A renormalized lower bound for a spin-½ chain with XZX, YY, ZZ and Z terms

Each site n ∈ ℤ has a spin ½, with Pauli matrices Xₙ, Yₙ, Zₙ, and

H = Σₙ [−XₙZₙ₊₁Xₙ₊₂ + YₙYₙ₊₁ − 0.5 ZₙZₙ₊₁ + Zₙ].

Bound the ground-state energy per site, e, by consistent marginals that a matrix-product tensor compresses.

Bounds are rounded outwards (lower ones down, upper ones up). Gaps come from the printed numbers.

Take the matrix-product state with A(↑) = [[0, 3], [3, 0]] and A(↓) = [[6, 0], [0, −2]]. On the entries 11, 12, 22 of a symmetric M, its transfer map M → ΣAMAᵀ is [[36, 0, 9], [0, −3, 0], [9, 0, 4]], with leading eigenvalue 20 + √337 ≈ 38.36. Contracting with the fixed point [[0.792, 0], [0, 0.208]] (shown rounded) on both sides gives ⟨XₙZₙ₊₁Xₙ₊₂⟩ = 0.187957, ⟨YₙYₙ₊₁⟩ = −0.487262, ⟨ZₙZₙ₊₁⟩ = 0.760085 and ⟨Zₙ⟩ = −0.769936, so e ≤ −1.8251. Bond dimension χ = 32 gives e ≤ −1.89116. The best product state found has −1.50000, which puts the correlation energy at about 0.39116. Gaps to −1.89116, in brackets below, are fractions of that.

Minimizing the energy over density matrices of a window whose left and right marginals agree gives e ≥ −2.369 on 3 sites (122%), −1.982 on 4 (23%), −1.946 on 5 (14%), −1.911 on 6 (5.1%), −1.909 on 7 (4.6%) and −1.8969 on 8 (1.5%), the last in 15 s.

Beyond six sites, keep only ω = (1⊗W⊗1)ρ(1⊗W⊗1)ᵀ, of side 4χ², where W sends the inner spins to the product of their matrices: ↑↑ → [[9, 0], [0, 9]], ↑↓ → [[0, −6], [18, 0]], ↓↑ → [[0, 18], [−6, 0]], ↓↓ → [[36, 0], [0, 4]], and so on. If R and L multiply in one more spin's matrix on the right and on the left, the next length's ω′ ⪰ 0 has tr_right ω′ = (1⊗R)ω(1⊗R)ᵀ and tr_left ω′ = (L⊗1)ω(L⊗1)ᵀ. The state is also averaged over the rotation by π about z, which the six-site ρ must respect. The true state meets all these conditions whatever the tensor, so each entry below is a lower bound on e. A column ends when it stalls, closes the gap or grows costly.

sites | side of ρ | the tensor above | a χ = 3 tensor with energy −1.8820 | a χ = 4 tensor with energy −1.8901
8 | 256 | −1.907 (4.0%), 0.2 s | −1.8971 (1.5%), 0.5 s | −1.8970 (1.5%), 3 s
12 | 4096 | −1.906 (3.8%), 0.2 s | −1.8930 (0.47%), 1 s | −1.8927 (0.39%), 16 s
16 | 65536 | −1.906 (3.8%), 0.5 s | −1.8925 (0.34%), 2 s | −1.89201 (0.22%), 27 s
24 | 2²⁴ | not run | −1.8925 (0.34%), 4 s | −1.89198 (0.21%), 54 s

Compression leaves a gap of 0.00082 at best in this table, 7.0 times smaller than the 0.00574 of eight full sites. A random χ = 2 tensor gives −1.905 (3.5%) on 12 sites, which beats the tensor above there. Altogether −1.89198 ≤ e ≤ −1.89116. The lower bound comes from the table's entry for 24 sites and χ = 4, and the upper from the state with χ = 32, by separate certificates that are not printed.

uncertified mean | optimum on 24 sites, χ = 4 | a trial state of large χ
XₙZₙ₊₁Xₙ₊₂ | 0.3353 | 0.3324
YₙYₙ₊₁ | −0.4602 | −0.4588
ZₙZₙ₊₁ | 0.6902 | 0.6929
Zₙ | −0.7515 | −0.7536